A lower bound from overlapping impurity models for an octagonal bipyramid in the Hubbard model

The 10 sites have one orbital each, and the 24 bonds are 1–2–…–9, 1–8, 1–9, 1–10, 2–9, 2–10, 3–9, 3–10, 4–9, 4–10, 5–9, 5–10, 6–9, 6–10, 7–9, 7–10 and 8–10. The Hamiltonian is H = −t Σ hᵢⱼ + U Σ nᵢ↑nᵢ↓, where hᵢⱼ = Σσ (c†ᵢσ cⱼσ + h.c.) hops along a bond. Here t = 1 and U = 2, so energies are in units of t.

We bound E₀, the lowest energy of this finite lattice model with five electrons, by writing H as small impurity models plus free electrons.

Bounds are rounded outwards (lower ones down, upper ones up). Gaps and their percentages come from the printed numbers.

The one-electron levels are −5.123, −1.414 (twice), 0 (three times), 1.414 (twice), 2 and 3.123, so five free electrons leave an open shell, with three in the two orbitals at −1.414. The best determinant found gives −13.300 and a Lanczos vector of spin 1/2 over 5400 determinants gives E₀ ≤ −13.499. The difference, 0.199, serves as the correlation energy.

Let P be the spin-summed density matrix of free electrons at a temperature τ. For τ = 0.1, the best of seven tried for single sites, the chemical potential is −1.30 and the occupations, each rounded from its full value, are over 1.99, 1.50 (×2) and under 0.01 (×7). In P, site i is tied to just one other orbital, its bath fᵢ ∝ Σ Pᵢⱼcⱼ over j ≠ i. Since 2n↑n↓ = (n − 1)² + (n − 1), we take from H, for each site, the two-orbital piece (nᵢ − 1)² − vΣσ(c†ᵢσfᵢσ + h.c.) + a(nᵢ − 1) + b(Σσ f†ᵢσfᵢσ − 1), with fᵢ normalized. What remains has no interaction, and the lowest energies of all the parts add up to a lower bound, although the fᵢ overlap. A piece's lowest energy is taken over all electron numbers. Below, fᵢ is row i of 100P, rounded and without its smallest entries, for the first of the equivalent sites; v, a and b are tuned; and the slack is the piece's mean in the symmetry-averaged trial state less its bound.

sites | fᵢ ∝ | v | a | b | energy ≥ | slack
1, 2, 3, 4, 5, 6, 7, 8 | 42c₂ + 42c₈ + 24c₉ + 24c₁₀ − 22c₅ + 16c₃ + 16c₇ − 11c₄ − 11c₆ | 0.43 | 1.31 | 0.24 | −0.7105 | 0.040
9, 10 | 38c₁₀ + 24c₁ + 24c₂ + 24c₃ + 24c₄ + 24c₅ + 24c₆ + 24c₇ + 24c₈ | 1.17 | 1.19 | −1.27 | −2.6835 | 0.023

The 10 pieces add up to at least −11.051. H's one-body matrix less theirs has eigenvalues e = −2.032 (twice), −2.030, −2.022 (twice), −2.019, −0.601 (twice), −0.001 and 1.120, and the remainder is Σ e(n − 1) over those orbitals, plus (U/2)(5 − 10) = −5. With 5 electrons Σ e(n − 1) is at least 2.082, so E₀ ≥ −5 + 2.082 − 11.051 = −13.969. The 10 pieces' slacks add up to 0.366, which is 78% of the 0.47 between this and the upper bound.

With P unrounded, τ sets how far the baths reach. A piece can also be a bond with its baths (orthogonalized to it and each other), any one-body terms and tuned shares of U. Each bound is found and verified in about 0.08 s for sites and 0.3 s for bonds, and gaps are shares of the correlation energy.

τ | neighbours' share of Σ Pᵢⱼ², i ≠ j | E₀ ≥ from 10 sites | gap | E₀ ≥ from 24 bonds | gap
0.1 | 79% | −13.904 | 204% | −13.769 | 136%
0.2 | 79% | −13.908 | 206% | −13.768 | 135%
0.3 | 81% | −13.947 | 225% | −13.765 | 134%
0.5 | 88% | −14.150 | 327% | −13.791 | 147%
0.7 | 93% | −14.297 | 401% | −13.782 | 142%
1 | 95% | −14.383 | 444% | −13.770 | 136%
2 | 96% | −14.395 | 450% | −13.864 | 183%

At τ = 0.3, the 72 connected triples with their baths (up to six orbitals, 54 s) give E₀ ≥ −13.623, a gap of 62%. Without baths, the bounds and gaps are −14.489 (497%) for sites, −14.490 (498%) for bonds, −14.238 (371%) for triples and −14.188 (346%) for connected sets of four. At best, −13.623 ≤ E₀ ≤ −13.499. At other U, the best of those temperatures give:

U | best determinant | E₀ ≤ | τ | E₀ ≥ from sites | gap | τ | E₀ ≥ from bonds | gap
0.5 | −14.1884 | −14.2022 | 0.1 | −14.3164 | 828% | 0.2 | −14.2266 | 177%
1 | −13.890 | −13.943 | 0.1 | −14.151 | 392% | 0.2 | −14.030 | 164%
4 | −12.156 | −12.836 | 0.1 | −13.667 | 122% | 0.3 | −13.484 | 95%
8 | −10.522 | −12.041 | 0.2 | −13.482 | 95% | 1 | −13.206 | 77%